Frustrating spins 1 on a 7-site fragment of the face-centred cubic lattice

All 7 sites have spin s = 1. H = Σ J Sᵢ·Sⱼ over 11 bonds:
J = 1 on 1–3, 2–4, 3–5, 3–6, 4–5, 4–7
J = x on 1–2, 3–4, 5–6, 5–7, 6–7
As x rises from 0, bound the first point x* at which the ground state's total spin changes.

Bounds are rounded outwards (lower ones down, upper ones up), and the intercepts and slopes of the states' lines are rounded up. Percentages come from the printed bounds.

Write H = A + xB. For x ≤ 0, Lieb–Mattis applies to the sublattices {1,2,5,6,7} and {3,4}, of spins 5×1 = 5 and 2×1 = 2, so S = 3. Let E be the lowest energy with S = 3, and F that of the other 7 sectors. Certified diagonalization (<0.1 s) gives, at x = 0:
S | multiplets | energy ≥ | slope ⟨B⟩ ≤
0 | 36 | −6.601 | −2.518
1 | 91 | −7.087 | −1.055
2 | 105 | −7.506 | 1.223
3 | 84 | −7.890 | 4.232
4 | 49 | −5.280 | 4.568
5 | 21 | −2.190 | 4.534
6 | 6 | 1.585 | 4.811
The one sector left out has energy ≥ 5.999.

Split B into solvable pieces, with S(…) summing spins:
  0.5 S(5,6,7)² ≥ 0
  S₁·S₂ ≥ −1×(1 + 1) = −2
  S₃·S₄ ≥ −1×(1 + 1) = −2
Subtract the squares' s(s+1) terms, 1.5×2 = 3. So B ≥ −2 − 2 − 3 = −7. By Weyl, F ≥ −7.506 − 7x while E's state at x = 0 gives E ≤ −7.889 + 4.232x, so x* ≥ 0.383/11.232 ≥ 0.0340.

E and F are concave, so they lie above their chords and below their states' lines ⟨A⟩ + x⟨B⟩. The spin holds while one of E's lines is under F's chords, and has changed once one of F's lines is under E's chords. A coarse scan first finds the spin changed at x = 0.5, so start there.
x = 0.5: E ≥ −6.242 with line −7.043 + 1.603x, and F ≥ −8.298 (S = 0) with line −6.242 − 4.109x.
  −7.889 + 4.232x minus F's chord is −0.383 at 0 and 2.525 at 0.5, so x* ≥ 0.5×0.383/2.908 ≥ 0.065.
  S = 2's line from x = 0, −7.505 + 1.223x, minus E's chord is 0.385 at 0 and −0.6515 at 0.5, so x* ≤ 0.5×0.385/1.0365 ≤ 0.19.
x = 0.1: E ≥ −7.477 with line −7.877 + 4.017x, and F ≥ −7.401 (S = 2) with line −7.486 + 0.867x.
  [0, 0.1] is safe: at worst, at 0.1, −7.475 < −7.401.
  −7.877 + 4.017x minus F's chord is −0.0743 at 0.1 and 2.4295 at 0.5, so x* ≥ 0.1 + 0.4×0.0743/2.5038 ≥ 0.111.
  −7.486 + 0.867x minus E's chord is 0.0777 at 0.1 and −0.8105 at 0.5, so x* ≤ 0.1 + 0.4×0.0777/0.8882 ≤ 0.135.
x = 0.15: E ≥ −7.2789 with line −7.86 + 3.8745x, and F ≥ −7.3619 (S = 2) with line −7.4621 + 0.6686x.
  −7.86 + 3.8745x minus F's chord is −0.07155 at 0.1 and 0.083075 at 0.15, so x* ≥ 0.1 + 0.05×0.07155/0.154625 ≥ 0.1231.
  −7.4621 + 0.6686x minus E's chord is 0.08176 at 0.1 and −0.08291 at 0.15, so x* ≤ 0.1 + 0.05×0.08176/0.16467 ≤ 0.1249.
x = 0.124: E ≥ −7.3807 with line −7.8706 + 3.9518x, and F ≥ −7.3806 (S = 2) with line −7.4764 + 0.7735x.
  −7.8706 + 3.9518x minus F's chord is −0.07442 at 0.1 and 0.0000232 at 0.124, so x* ≥ 0.1 + 0.024×0.07442/0.0744432 ≥ 0.1239.
  −7.4764 + 0.7735x minus E's chord is 0.000214 at 0.124 and −0.081475 at 0.15, so x* ≤ 0.124 + 0.026×0.000214/0.081689 ≤ 0.1241.

So 0.1239 ≤ x* ≤ 0.1241. The width is 0.16% of the lower end, and Weyl's bound reached 27% of that end. To first order in x, S = 2 would cross at (−7.506 + 7.89)/(4.232 − 1.223) ≈ 0.128. Classical spins start to cant near 0.110. Further diagonalization finds a ground state with S = 2 at x = 0.125; S = 0 at x = 0.5, 1, 1.5, 2, 3, 5 and 10.